3 to 20 fermions held together by a logarithmic potential

N identical fermions move in the three-dimensional continuum at zero total momentum, with H = Σpᵢ²/2m + Σv(rᵢⱼ) over all pairs and v(r) = ln r. Units are ħ = m = 1. All have the same spin. Bound the bottom E of the spectrum for N = 3, 5, 7 and 20.

Bounds are rounded outwards (lower ones down, upper ones up), with each boson energy in the summary rounded up. Gaps come from the printed numbers.

Pairs. At zero total momentum H is the sum over pairs of ap² + v with a = 2/N (Hall–Post), so an even pair is above that operator's lowest even level, and an odd pair above its lowest odd one. Here every pair is odd.
Stars. H is also half the sum, over each choice of a central particle, of the others moving independently around it in ap² + v with a = 1/(N − 1) (Lévy-Leblond). They must fill its levels by Pauli's rule. Let Fₙ be the sum of the lowest n states; labels such as 1p count the levels within a partial wave. A spin state with n particles then contributes [(N − n)Fₙ + nFₙ₋₁]/2.
Upper bounds come from determinants of oscillator orbitals, the lowest being exp(−r²/2s), filled in the order x, y, z, xx, xy, xz, yy, …. With Q quanta, their internal kinetic energy is (Q + (3/2)(N − 1))/2s, and their potential energy is a sum of Talmi integrals Iₖ, the means of v in the densities r²ᵏ exp(−r²/2s). As v is concave in r², any tangent α + λr² lies above it, and that solvable problem bounds E from the same side (envelope theory).

N = 3. At a = 2/3 the even and odd levels are at least 0.841 and 1.438. So E ≥ 3 × 1.438 ≥ 4.314. At a = 1/2 the lowest states are at or above 0.697 (1s) and 1.294 (1p ×3), so E ≥ 1.5 F₂ = 1.5 × 1.991 ≥ 2.986. The determinant has Q = 2 and ⟨H⟩ = 2.5/s + 3I₁. At s = 1.67, I₀, I₁, … ≈ 0.6212, 0.9546, so ⟨H⟩ ≈ 1.497 + 2.864 and E ≤ 4.361. The tangent at r = 2.89 has α ≈ 0.5613 and λ ≈ 0.05987, so E ≤ 3α + 5√(6λ) ≤ 4.681.

N = 5. At a = 2/5 the even and odd levels are at least 0.586 and 1.182. So E ≥ 10 × 1.182 ≥ 11.82. At a = 1/4 the lowest states are at or above 0.351 (1s) and 0.947 (1p ×3), so E ≥ 2.5 F₄ = 2.5 × 3.192 ≥ 7.98. The determinant has Q = 5 and ⟨H⟩ = 5.5/s + (81/8)I₁ − (11/4)I₂ + (21/8)I₃. At s = 1.1, I₀, I₁, … ≈ 0.4125, 0.7458, 0.9458, 1.089, so ⟨H⟩ ≈ 5.00 + 7.81 and E ≤ 12.81. The tangent at r = 2.46 has α ≈ 0.4002 and λ ≈ 0.08262, so E ≤ 10α + 11√(10λ) ≤ 14.01.

N = 7. At a = 2/7 the even and odd levels are at least 0.417 and 1.014. So E ≥ 21 × 1.014 ≥ 21.29. At a = 1/6 the lowest states are at or above 0.148 (1s), 0.745 (1p ×3), 0.951 (2s) and 1.117 (1d ×5), so E ≥ 3.5 F₆ = 3.5 × 4.451 ≥ 15.57. The determinant has Q = 9 and ⟨H⟩ = 9/s + (157/8)I₁ − (31/4)I₂ + (73/8)I₃. At s = 0.857, I₀, I₁, … ≈ 0.28766, 0.62099, 0.82099, 0.96385, so ⟨H⟩ ≈ 10.502 + 14.619 and E ≤ 25.13. The tangent at r = 2.27 has α ≈ 0.3198 and λ ≈ 0.09703, so E ≤ 21α + 18√(14λ) ≤ 27.70.

N = 20. At a = 1/10 the even and odd levels are at least −0.1070 and 0.4898. So E ≥ 190 × 0.4898 ≥ 93.06. At a = 1/19 the lowest states are at or above −0.4279 (1s), 0.1689 (1p ×3), 0.3752 (2s), 0.5410 (1d ×5), 0.6787 (2p ×3) and 0.8119 (1f ×7), so E ≥ 10 F₁₉ = 10 × 10.0665 ≥ 100.66. The determinant has Q = 45 and ⟨H⟩ = 36.75/s + (5145/32)I₁ − (1455/8)I₂ + (4795/16)I₃ − (1575/8)I₄ + (3465/32)I₅. At s = 0.387, I₀, I₁, … ≈ −0.10985, 0.22349, 0.42349, 0.56634, 0.67745, 0.76836, so ⟨H⟩ ≈ 94.961 + 78.462 and E ≤ 173.43. The tangent at r = 1.73 has α ≈ 0.048121 and λ ≈ 0.16706, so E ≤ 190α + 73.5√(40λ) ≤ 199.15.

Summary. The first bound puts every pair in the even level. The gap is between the best lower bound and the upper one, relative to the trial state's kinetic energy.
N | no Pauli rule | parity | stars | upper bound | gap
3 | 2.523 | 4.314 | 2.986 | 4.361 | 3.1% (parity)
5 | 5.86 | 11.82 | 7.98 | 12.81 | 20% (parity)
7 | 8.75 | 21.29 | 15.57 | 25.13 | 37% (parity)
20 | −20.33 | 93.06 | 100.66 | 173.43 | 77% (stars)
Subtracting the energy of a Gaussian state of as many bosons proves that antisymmetry costs at least 4.314 − 2.595 = 1.719 for N = 3, 11.82 − 6.10 = 5.72 for N = 5, 21.29 − 9.27 = 12.02 for N = 7 and 100.66 + 15.91 = 116.57 for N = 20.